Temple's bound by hand for the lowest S level of charges −2, −3, +9 with masses 8, 1, ∞

Particles 1, 2 and 3 have charges −2, −3, +9 and masses 8, 1, ∞, and move in continuous space. With ħ = 1,
H = p₁²/16 + p₂²/2 − 18/r₁ − 27/r₂ + 6/r₁₂,
where r₁ and r₂ are measured from particle 3.
The S sector has L = 0 and even parity. Its continuum starts at E∞ = −1296, the 1s energy of the pair (1, 3). Enclose its lowest level E₁ with a single exponential, relative to the binding energy B = E∞ − E₁.

Bounds are rounded outwards (lower ones down, upper ones up). Gaps and the final percentages come from the printed numbers.

The next level. Removing the positive term 6/r₁₂ lowers the first levels to −1660.5 (1s1s), −1387.1… (1s2s) and −1336.5 (1s3s). On 1s1s and 1s2s, r₁₂ has the matrix D ≈ [0.05681, −0.02044; −0.02044, 0.2225], and by Cauchy–Schwarz 1/r₁₂ is at least the operator that is D⁻¹ on them and 0 elsewhere (Bazley's projection). Adding 6D⁻¹ to their energies gives [−1551.3, 10.0; 10.0, −1359.2], with eigenvalues −1551.8 and −1358.7. 1s3s and the higher states stay put, so, rounding down, E₂ ≥ −1359. With no level in between, (H − E₁)(H + 1359) ≥ 0, which is Temple's E₁ ≥ ⟨H⟩ − σ²/(−1359 − ⟨H⟩) for a state with ⟨H⟩ < −1359 and variance σ².

An uncorrelated function. Take φ = exp(−144r₁ − 22.5r₂), with θᵢ the angle at particle i:
Hφ/φ = −1549.125 − 4.5/r₂ + 6/r₁₂.
Here ⟨1/r₂⟩ = 22.5 and ⟨1/r₁₂⟩ ≈ 21.734, so ⟨H⟩ ≈ −1549.125 − 101.250 + 130.404 = −1519.971, which rounds up to −1519.97. Also ⟨1/r₁₂²⟩ ≈ 892.11, ⟨1/r₂²⟩ = 1012.5 and ⟨1/(r₂r₁₂)⟩ ≈ 816.51. The covariances of 1/r₂ and 1/r₁₂ are
[506.3, 327.5; 327.5, 419.7].
Weighted by the coefficients in Hφ/φ, the diagonal gives 10253 + 15109 and the cross terms −17685, so σ² ≈ 7680. Subtracting 7680/160.97 gives −1567.7 ≤ E₁ ≤ −1519.97.

A correlated function. Take φ = exp(−144r₁ − 25.5r₂ + 3.45r₁₂):
Hφ/φ ≈ −1627.82016 − 1.5/r₂ + 2.11875/r₁₂ + 62.1 cos θ₁ + 87.975 cos θ₂.
Here ⟨1/r₂⟩ ≈ 22.16391, ⟨1/r₁₂⟩ ≈ 21.20807, ⟨cos θ₁⟩ ≈ 0.1712366 and ⟨cos θ₂⟩ ≈ 0.9669832, so ⟨H⟩ ≈ −1627.82016 − 33.24587 + 44.93460 + 10.63379 + 85.07035 = −1520.42729, which rounds up to −1520.427. The covariances of 1/r₂, 1/r₁₂, cos θ₁ and cos θ₂ are
[500.2, 316.5, 2.198, −1.292; 316.5, 393.4, −0.1957, −1.105; 2.198, −0.1957, 0.3252, −0.007674; −1.292, −1.105, −0.007674, 0.01088].
Weighted by the coefficients in Hφ/φ, the diagonal gives 1125.5 + 1766.0 + 1254.1 + 84.2 and the cross terms −2627.5, so σ² ≈ 1602. Subtracting 1602/161.427 gives −1530.36 ≤ E₁ ≤ −1520.427.

For scale, a separate calculation with 111 Hylleraas terms gives −1521.0143 ≤ E₁ ≤ −1521.0108, whose upper end gives B ≈ 225. These are several choices of exp(−αr₁ − βr₂ + γr₁₂), some tuned on a coarse grid:
choice | α, β, γ | E₁ ≤ | σ² | E₁ ≥ | gap/B
hydrogenic | 144, 27, 0 | −1505.93 | 20700 | −1647 | 0.63
tuned for ⟨H⟩ at γ = 0 | 143.5, 21.5, 0 | −1520.45 | 7900 | −1569.4 | 0.22
tuned for Temple at γ = 0 | 144, 22.5, 0 | −1519.97 | 7680 | −1567.7 | 0.21
tuned for ⟨H⟩ | 144, 22.5, 1.15 | −1520.73 | 4710 | −1549.9 | 0.13
tuned for Temple | 144, 25.5, 3.45 | −1520.427 | 1602 | −1530.36 | 0.044
exact cusps | 144, 27, 16/3 | −1519.70 | 2998 | −1538.36 | 0.083

One more term, ψ = (1 + t f) exp(−144r₁ − 25.5r₂ + 3.45r₁₂), with t chosen for the lower bound:
f | t | E₁ ≤ | σ² | E₁ ≥ | gap/B
r₁₂² | −7.7 | −1519.19 | 1473 | −1528.39 | 0.041
r₁r₂ cos θ₃ | 29 | −1520.756 | 863 | −1526.10 | 0.024
r₂² | 8.1 | −1520.40 | 1543 | −1529.97 | 0.043
The table leaves out f = r₁₂, (r₁ − r₂)², r₁r₂, r₁, r₂ and (r₁₂ − r₂), each of which removes under 3% of the lower bound's error. For f = r₁r₂ cos θ₃, in Lehmann's form, E₁ ≥ −1359 + ‖(H + 1359)ψ‖²/⟨ψ|H + 1359|ψ⟩ ≈ −1359 − (27660.7 − 43.9814t + 0.730892t²)/(161.427 + 0.0174123t − 4.08134e-4t²), which at t = 29 is at least −1526.10.

Measured from −1521.0108, that function's upper bound is 0.11% of B higher and its lower bound 2.3% lower, against 62% without repulsion. Bazley's small matrix itself gives E₁ ≥ −1552, which is 14% lower.